The size of the ground state of a sum of two powers, from energies alone

In the continuum in three dimensions, H = −∇² + V(r) (ħ = 1, mass ½), with V(r) = √r − 1/r. Without its wavefunction, bound the ground state's kinetic energy ⟨T⟩, ⟨r²⟩, ⟨1/r⟩, the probability P of r < 3, and the polarizability α, defined by the second-order shift −½αF² under a potential Fz. Each gap is relative to the middle of its interval.

Bounds are rounded outwards (lower ones down, upper ones up), and the least transition energy Δ is rounded down. Gaps and other percentages come from the printed numbers.

Validated node counts give 1.1275098 < E < 1.1275099 for the ground state, and put the lowest p level above 1.941315. So every dipole transition costs at least Δ = 0.813805. The Thomas–Reiche–Kuhn sum Σ(Eₙ − E)|⟨n|z|0⟩|² = 1 then gives ⟨r²⟩ ≤ 3/Δ ≤ 3.6864 and ⟨T⟩ ≥ 3Δ/4 ≥ 0.61035 (Bertlmann–Martin).

For any f, the ground-state energy E(δ) of H + δf is concave in δ, with slope ⟨f⟩ at 0. So ⟨f⟩ lies between (E(δ) − E)/δ and (E − E(−δ))/δ, which need only lower bounds on E(±δ) and the upper bound on E. A numerical wavefunction was used to choose the size of δ, but any δ gives valid bounds.

For f = T, which changes the mass:
δ | E(δ) above | lower | E(−δ) above | upper | gap
0.1 | 1.19676 | 0.692 | 1.04912 | 0.784 | 12%
0.02 | 1.142020 | 0.725 | 1.112636 | 0.744 | 2.6%
0.004 | 1.1304404 | 0.7326 | 1.1245648 | 0.7363 | 0.50%

For f = r², H − δf is unbounded below, which gives no upper bound:
δ | E(δ) above | lower
0.02 | 1.19206 | 3.22
0.004 | 1.1410412 | 3.382
0.0008 | 1.1302452 | 3.4191

For f = 1/r:
δ | E(δ) above | lower | E(−δ) above | upper | gap
0.1 | 1.21075 | 0.832 | 1.04107 | 0.865 | 3.9%
0.02 | 1.1444109 | 0.8450 | 1.1104809 | 0.8515 | 0.77%
0.004 | 1.1309002 | 0.8475 | 1.1241143 | 0.8489 | 0.17%

For P, f is 1 inside r = 3 and 0 outside:
δ | E(δ) above | lower | E(−δ) above | upper | gap
0.1 | 1.219890 | 0.9238 | 1.034286 | 0.9323 | 0.92%
0.02 | 1.1460585 | 0.9274 | 1.1089275 | 0.9292 | 0.19%
0.004 | 1.1312223 | 0.92810 | 1.1237960 | 0.92848 | 0.041%

From ⟨T⟩ ≤ 0.7363, Heisenberg's inequality gives ⟨r²⟩ ≥ 2.25/⟨T⟩ ≥ 3.0558, and its Coulomb version gives ⟨1/r⟩ ≤ √⟨T⟩ ≤ 0.85808. The first is exact for a Gaussian and the second for an exponential. At the uncertified true values, ⟨T⟩ ≈ 0.73445, ⟨r²⟩ ≈ 3.4287 and ⟨1/r⟩ ≈ 0.84824, these two inequalities miss by 11% and 1.0%, while the sum rule misses ⟨r²⟩ by 7.5% and ⟨T⟩ by 17%.

Altogether 3.4191 ≤ ⟨r²⟩ ≤ 3.6864. Since α = 2Σ|⟨n|z|0⟩|²/(Eₙ − E), Cauchy–Schwarz with the sum rule gives α ≥ ⟨r²⟩²/4.5 ≥ 2.59 (Kirkwood), and replacing each denominator by Δ gives α ≤ 2⟨r²⟩/(3Δ) ≤ 3.02.

The same steps for other parameters, each with its own small δ:
- V = √r − 0.2/r has Δ = 0.52046 and 0.3903 ≤ ⟨T⟩ ≤ 0.4185, so 5.376 ≤ ⟨r²⟩ ≤ 5.765, which miss the uncertified 5.6158 by 4.3% and 2.7%. Concavity gives ⟨r²⟩ ≥ 5.600, so 6.96 ≤ α ≤ 7.39.
- V = √r − 4/r has Δ = 3.6152 and 2.711 ≤ ⟨T⟩ ≤ 4.41, so 0.5102 ≤ ⟨r²⟩ ≤ 0.8299, which miss the uncertified 0.66219 by 23% and 25%. Concavity gives ⟨r²⟩ ≥ 0.6562, so 0.0956 ≤ α ≤ 0.154.
- V = √r − 15/r has Δ = 42.551 and 31.91 ≤ ⟨T⟩ ≤ 56.7, so 0.03968 ≤ ⟨r²⟩ ≤ 0.07051, which miss the uncertified 0.053058 by 25% and 33%. Concavity gives ⟨r²⟩ ≥ 0.05270, so 0.000617 ≤ α ≤ 0.00111.